Bose–Hubbard model on the square lattice at filling 2

Each site of the infinite square lattice holds any number of bosons, n = b†b. A site has 4 neighbours.
H = −Σ_⟨ij⟩ K_ij + Σ u_i, with K_ij = b_i†b_j + h.c. and u = 30n(n − 1).
Bound e, the lowest energy per site at mean density ⟨n⟩ = 2.

Bounds and percentage ranges are rounded outwards (lower ends down, upper ends up). Gaps and other percentages come from the printed numbers.

Anderson's bound writes H as a sum of overlapping cluster Hamiltonians h, each at least its lowest level. A chemical potential handles the density: replacing u by v = u − 70n shifts e by −140. Each h conserves N = Σ n, so small N can be diagonalized (levels at or near the minimum are rounded down, to certified floors). For the tail of large N, h is bounded by a sum of one-site floors, since ±K_ij ≤ n_i + n_j.
A bond has h = −K₁₂ + ¼(v₁ + v₂). On |2, 2⟩, |3, 1⟩, |4, 0⟩ (symmetrized) it is [−40, −2√3, 0; −2√3, −25, −2; 0, −2, 20]. For N = 0…4 the lowest levels are 0, −18.5, −35.262, −39.593, −40.7645. For whole n the floor is 7.5n² − 26n ≥ 10n − 42 on each end, so h ≥ 10N − 84, which is at least −34 from N = 5 on. So e ≥ 140 + 2 × (−40.7645) ≥ 58.471.

For the star of bonds around a site, let h be 0.83u − 73.9n at the centre, plus the mean of 0.17u − 13.9n − 2K over its 4 neighbours. For N = 0…14 the lowest levels are 0, −73.914, −98.097, −101.763, −105.34, −108.821, −112.195, −113.455, −114.535, −115.433, −116.1239, −114.976, −113.559, −111.88, −109.901. For whole n the floor is 24.9n² − 100.8n ≥ 3n − 108 on the centre and 1.275n² − 5.25n ≥ 3n − 13.275 on each of 4 tips, so h ≥ 3N − 161.1, which is at least −116.1 from N = 15 on. The stars add up to H with u replaced by u − 87.8n, so e ≥ 175.6 − 116.1239 ≥ 59.476.

Trial states bound e from above. The best Gutzwiller product of one-site states that was found has n = 2. On-site energy 60 and hopping 0 give e ≤ 60.000. Products of clusters of 2 sites, holding 1/4 of the bonds, give 59.901. Those of 4 sites, holding 1/2 of the bonds, give 59.799. A pair gas starts from n = 2 everywhere, with energy 60. Exciting a bond to (|3, 1⟩ + |1, 3⟩)/√2 costs Δ = 60, with matrix element τ = 2√3. Let ψ be the square root of a distribution that excites disjoint bonds with weight y² each, y = 0.056. As ψ ≥ 0 and no off-diagonal element of H is positive, other hops can be dropped, and a bond that is excited with probability w adds at most w(Δ − 2τ/y). The monomer–dimer recursion gives w ≥ 0.0030688. With 2 bonds per site that adds at most −0.3910, so e ≤ 59.609.

In the table, a cluster's bonds first have equal weights within a class, each with its share of its ends. Then each u, n and bond gets its own weight. The chemical potential is optimized for every entry. Sectors up to the listed N are certified one by one, on symmetric states, which hold the lowest level by Perron–Frobenius. A double star is a bond and every bond that touches it. Gaps from the reweighted bounds to 59.609 are relative to T = 0.759, the size of the retained hopping energy in the pair gas.
clusters | sites | N ≤ | states in the largest sector | e ≥ (equal) | e ≥ (reweighted) | gap | seconds
bonds | 2 | 24 | 13 | 58.471 | 58.471 | 150% | 0.07
4-rings | 4 | 12 | 72 | 59.177 | 59.177 | 57% | 0.06
stars | 5 | 14 | 241 | 59.334 | 59.476 | 18% | 0.5
two 4-rings on one bond | 6 | 17 | 6666 | 59.311 | 59.411 | 26% | 2
double stars | 8 | 27 | 138244 | 59.378 | 59.528 | 11% | 250

Once averaged over the lattice's symmetries, a state has the same ⟨n⟩, ⟨u⟩ and ⟨K⟩ throughout each class, and reweighting exploits that. The optimum of the equally weighted double stars has these uncertified averages:
part | averages | its best share of the class's u or K
α: 2 sites of degree 4 | ⟨n⟩ = 2.00, ⟨u⟩ = 60.91 | 0.90
β: 6 sites of degree 1 | ⟨n⟩ = 2.00, ⟨u⟩ = 60.32 | 0.10
1 bond α–α | ⟨K⟩ = 0.42 | 0.28
6 bonds α–β | ⟨K⟩ = 0.67 | 0.72
After reweighting, ⟨u⟩ = 60.56 on sites and ⟨K⟩ = 0.51 on bonds. Leaving the weights of n, of u or of the bonds unoptimized gives 59.425, 59.395 or 59.484. With all weights free, also making equivalent sites agree on every P(n) up to n = 5 adds nothing visible. At the reweighted optimum (59.528) the 8-site cluster has N = 16. Thus 59.528 ≤ e ≤ 59.609, and the Gutzwiller bound is too high by 51% to 63% of T.

With the hopping scaled by s, using reweighted stars:
s | e ≥ | Gutzwiller e ≤ | its largest |⟨b⟩|
1/4 | 59.973 | 60.000 | 0
1/2 | 59.886 | 60.000 | 0
3/4 | 59.725 | 60.000 | 0
5/4 | 59.123 | 60.000 | 0
3/2 | 58.651 | 60.000 | 0
2 | 57.318 | 59.328 | 0.78
As e is concave in s, the true hopping energy at s = 1 is at least (58.651 − 59.609)/0.5 = −1.916 and at most (59.609 − 59.886)/0.5 = −0.554.